A ladder of bounds on the lowest ¹A′, ³A′ and ³A″ levels of BeH₂⁴⁺ (isosceles triangle with apex angle 120°, R = 0.8 bohr)

Two electrons move in the continuum around fixed nuclei: Be and H(2) are each a distance R from H(1), at an angle of 120°, where R = 0.8. In atomic units Ĥ = h₁ + h₂ + 1/r₁₂, with h = −∇²/2 − 4/r_Be − 1/r_H(1) − 1/r_H(2). Energies omit the nuclear repulsion, 1/0.8 + 4/0.8 + 4/1.3856 ≈ 9.137. The point group is Cs, with Be at (0.35, 0, 0), H(1) at (−0.40, −0.26, 0) and H(2) at (−1.01, 0.26, 0). In each of the sectors ¹A′ (totally symmetric), ³A′ and ³A″ (transforming like z), the levels are E₀ ≤ E₁ ≤ …, with each multiplet counted once. Enclose E₀.

Bounds are rounded outwards (lower ones and ρ down, upper ones up). Percentage gaps come from the printed numbers.

The simplest bound unites the centres. With the hydrogen-like g_A = −∇²/2 − 6/r_A, h = (2/3)g_Be + (1/6)g_H(1) + (1/6)g_H(2), so dropping the repulsion and filling each g's shells gives at least −36 for singlets (1s²) and −22.5 for triplets (1s 2s). The states of h below −1.44 are counted by the eigenvalues above 1 of its Birman–Schwinger kernel. Expanding that in 1518 Sturmians, with a bound on the rest, shows that eigenvalue number 15 is at most 0.937, so there are only 14: 10×a′ + 4×a″. Gaussian orbitals |i⟩ approximate those, and 11×a′ + 4×a″ more allow for correlation. Bounds on their residuals prove h ≥ Σ eᵢ|i⟩⟨i| − 1.44(1 − P), where P projects on all 29. These are the main ones used below, with their radius about the centre of charge, their mean inverse distance from each kind of centre (which shows where they sit) and their e:

orbital | √⟨r²⟩ | ⟨1/r_Be⟩ | ⟨1/r_H(1)⟩ | ⟨1/r_H(2)⟩ | e
1a′ | 0.538 | 3.98 | 1.31 | 0.74 | −10.005
2a′ | 0.968 | 1.23 | 1.78 | 1.39 | −4.683
3a′ | 1.16 | 1.12 | 1.02 | 0.79 | −3.594
1a″ | 1.17 | 1.13 | 0.95 | 0.70 | −3.515
4a′ | 1.5 | 1.10 | 0.70 | 0.51 | −3.126
5a′ | 1.7 | 0.81 | 0.83 | 1.08 | −2.343
2a″ | 1.9 | 0.65 | 0.66 | 0.67 | −2.008
3a″ | 2.1 | 0.59 | 0.58 | 0.51 | −1.836
4a″ | 2.6 | 0.55 | 0.50 | 0.41 | −1.698

¹A′ has 21·22/2 (a′⊗a′) + 8·9/2 (a″⊗a″) = 267 configurations. ³A′ has 21·20/2 (a′⊗a′) + 8·7/2 (a″⊗a″) = 238 configurations. ³A″ has 21·8 (a′⊗a″) = 168 configurations. Without repulsion a configuration has its bare energy, the sum of its e. A state with an electron outside P is only known to lie above −10.005 − 1.44 = −11.445, a ceiling on every bound from these orbitals. Bazley's projection restores part of the repulsion: by Cauchy–Schwarz, 1/r₁₂ is at least the operator that is (Q r₁₂ Q)⁻¹ on a set Q of configurations and 0 elsewhere, so that replacement lowers every level.

Alone in Q, a configuration is lifted by 1/⟨r₁₂⟩, which is less than its true ⟨1/r₁₂⟩, while the others stay at their bare energies. The lowest few are:

sector | configuration | bare | ⟨r₁₂⟩ | bare + 1/⟨r₁₂⟩ | ⟨1/r₁₂⟩
¹A′ | (1a′)² | −10.005 − 10.005 = −20.010 | 0.5494 | −18.19 | 2.49
¹A′ | 1a′ 2a′ | −10.005 − 4.683 = −14.688 | 1.095 | −13.77 | 1.25
¹A′ | 1a′ 3a′ | −10.005 − 3.594 = −13.599 | 1.117 | −12.70 | 1.17
¹A′ | 1a′ 4a′ | −10.005 − 3.126 = −13.131 | 1.331 | −12.38 | 1.05
³A′ | 1a′ 2a′ | −10.005 − 4.683 = −14.688 | 1.183 | −13.84 | 0.986
³A′ | 1a′ 3a′ | −10.005 − 3.594 = −13.599 | 1.198 | −12.76 | 0.996
³A′ | 1a′ 4a′ | −10.005 − 3.126 = −13.131 | 1.370 | −12.40 | 0.869
³A′ | 1a′ 5a′ | −10.005 − 2.343 = −12.348 | 1.768 | −11.78 | 0.710
³A″ | 1a′ 1a″ | −10.005 − 3.515 = −13.520 | 1.192 | −12.68 | 1.00
³A″ | 1a′ 2a″ | −10.005 − 2.008 = −12.013 | 1.904 | −11.49 | 0.630
³A″ | 1a′ 3a″ | −10.005 − 1.836 = −11.841 | 1.993 | −11.34 | 0.584
³A″ | 1a′ 4a″ | −10.005 − 1.698 = −11.703 | 2.448 | −11.29 | 0.517

With Q made of all configurations of the lowest orbitals (15 s in all), each sector's first two levels are bounded as follows:

orbitals | size of Q in ¹A′ | E₀ ≥ | E₁ ≥ | size of Q in ³A′ | E₀ ≥ | E₁ ≥ | size of Q in ³A″ | E₀ ≥ | E₁ ≥
1 | 1 | −18.190 | −14.688 | 0 | −14.688 | −13.599 | 0 | −13.520 | −12.013
2 | 3 | −18.155 | −13.741 | 1 | −13.843 | −13.599 | 0 | −13.520 | −12.013
3 | 6 | −18.152 | −13.740 | 3 | −13.843 | −13.131 | 0 | −13.520 | −12.013
4 | 7 | −18.149 | −13.738 | 3 | −13.843 | −13.131 | 3 | −12.680 | −12.013
6 | 16 | −18.105 | −13.703 | 10 | −13.815 | −12.754 | 5 | −12.674 | −12.013
9 | 31 | −18.099 | −13.690 | 22 | −13.806 | −12.747 | 14 | −12.666 | −11.841
14 | 65 | −18.088 | −13.688 | 51 | −13.804 | −12.725 | 40 | −12.644 | −11.476
21 | 141 | −18.033 | −13.641 | 120 | −13.778 | −12.695 | 90 | −12.616 | ceiling
29 | 267 | −17.823 | −13.576 | 238 | −13.748 | −12.664 | 168 | −12.584 | ceiling

For a normalized ψ of K symmetrized correlated Gaussians, λ = ⟨Ĥ⟩ is an upper bound and r = (Ĥ − λ)ψ is the residual. If λ < ρ ≤ E₁, then (Ĥ − E₀)(Ĥ − ρ) ≥ 0, which gives Temple's E₀ ≥ λ − ‖r‖²/(ρ − λ). Even with half its kinetic energy, h is certified to stay above −18.8. So with T the electrons' kinetic energy and any s > 0, Ĥ + c ≥ (T + s)/2 for c = 37.6 + s/2. Dividing the product by Ĥ + c discounts the residual's short wavelengths, and gives the weighted bound E₀ ≥ λ − μ(ρ + c)/(ρ − λ) for a certified μ ≥ 2⟨r|(T + s)⁻¹|r⟩. Both norms are rounded up far enough to cover the rounding of λ.

¹A′ has ρ = −13.576, s = 10 and c = 42.6:

K | λ | ‖r‖² | μ | Temple's bound | weighted bound | seconds
4 | −17.575 | 74.6 | 0.201 | −36.3 | −19.034 | 0.2
8 | −17.654 | 41.9 | 0.0500 | −28.0 | −18.010 | 0.4
16 | −17.6735 | 20.1 | 0.00936 | −22.58 | −17.7399 | 0.9
32 | −17.67714 | 8.43 | 0.00125 | −19.74 | −17.68599 | 1.9
64 | −17.677594 | 3.45 | 0.000126 | −18.519 | −17.678486 | 4.9
128 | −17.6776356 | 1.58 | 1.14×10⁻⁵ | −18.063 | −17.6777163 | 13
256 | −17.6776389 | 0.990 | 1.82×10⁻⁶ | −17.920 | −17.6776518 | 47

In the last row ρ − λ = 4.1016389, so the weighted bound subtracts 1.82×10⁻⁶·29.024/4.1016389 ≤ 0.0000129.

³A′ has ρ = −12.664, s = 10 and c = 42.6:

K | λ | ‖r‖² | μ | Temple's bound | weighted bound | seconds
4 | −13.542 | 55.9 | 0.243 | −77.3 | −21.828 | 0.2
8 | −13.672 | 42.8 | 0.117 | −56.2 | −17.147 | 0.4
16 | −13.721 | 23.9 | 0.0340 | −36.4 | −14.684 | 0.9
32 | −13.736 | 11.8 | 0.00573 | −24.8 | −13.897 | 1.8
64 | −13.7389 | 4.82 | 0.000773 | −18.23 | −13.7605 | 4.6
128 | −13.73927 | 2.12 | 8.75×10⁻⁵ | −15.72 | −13.74171 | 13
256 | −13.739300 | 1.11 | 1.39×10⁻⁵ | −14.78 | −13.739687 | 44

In the last row ρ − λ = 1.075300, so the weighted bound subtracts 1.39×10⁻⁵·29.936/1.075300 ≤ 0.000387.

³A″ has ρ = −11.445, s = 10 and c = 42.6:

K | λ | ‖r‖² | μ | Temple's bound | weighted bound | seconds
4 | −12.476 | 50.9 | 0.163 | −61.9 | −17.402 | 0.3
8 | −12.545 | 31.2 | 0.0412 | −41.0 | −13.712 | 0.6
16 | −12.568 | 16.8 | 0.00995 | −27.6 | −12.845 | 1.4
32 | −12.5728 | 6.98 | 0.00171 | −18.77 | −12.6201 | 3.1
64 | −12.57348 | 3.54 | 0.000280 | −15.72 | −12.58122 | 7.3
128 | −12.57358 | 1.40 | 6.18×10⁻⁵ | −13.82 | −12.57529 | 20
256 | −12.573599 | 1.23 | 2.15×10⁻⁵ | −13.67 | −12.574193 | 69

In the last row ρ − λ = 1.128599, so the weighted bound subtracts 2.15×10⁻⁵·31.155/1.128599 ≤ 0.000594.

Here are the lower bounds together. In brackets is each one's gap to the best upper bound, relative to the ionization energy (the ion's ground energy, from a separate trial function, less this level's upper bound: −10.004 + 17.677 = 7.673 for ¹A′, −10.004 + 13.739 = 3.735 for ³A′, −10.004 + 12.573 = 2.569 for ³A″).

method | ¹A′ | ³A′ | ³A″
united centres | −36 (239%) | −22.5 (235%) | −22.5 (386%)
bare | −20.010 (30%) | −14.688 (25%) | −13.520 (37%)
Bazley, one configuration | −18.190 (6.7%) | −13.843 (2.8%) | −12.681 (4.2%)
Bazley, 29 orbitals | −17.823 (1.9%) | −13.748 (0.23%) | −12.584 (0.40%)
Temple | −17.920 (3.2%) | −14.78 (28%) | −13.67 (43%)
weighted | −17.6776518 (0.00017%) | −13.739687 (0.010%) | −12.574193 (0.023%)
E₀ ∈ | [−17.6776518, −17.6776389] | [−13.739687, −13.739300] | [−12.574193, −12.573599]

³A′ − ¹A′ is in [3.9379519, 3.9383518], and the first row whose bound on ³A′ proves that order is "bare". ³A″ − ¹A′ is in [5.1034459, 5.1040528], and the first row whose bound on ³A″ proves that order is "bare". Adding at least 9.136 for the centres puts ¹A′ above −8.542, at least 5.055 above separated ground-state Be²⁺ + H⁺ + H⁺ (at most −(4 − 5/16)² ≤ −13.597, by a screened 1s² trial function). Adding at least 9.136 for the centres puts ³A′ above −4.604, at least 3.896 above separated ground-state Be³⁺ + H + H⁺ (−8 − 1/2 = −8.5). The lowest triplet is ³A′, as the same methods give ³A″ ≥ −12.574193. The last trial functions have these means, which are not bounds (Σ runs over the electrons, and equivalent centres are averaged):

state | kinetic energy | r₁₂ | 1/r₁₂ | Σ1/r_Be | Σ1/r_H(1) | Σ1/r_H(2)
¹A′ | 13.591 | 0.622 | 2.176 | 7.322 | 2.653 | 1.505
³A′ | 10.770 | 1.28 | 0.908 | 5.072 | 2.950 | 2.181
³A″ | 9.829 | 1.35 | 0.887 | 4.918 | 2.191 | 1.429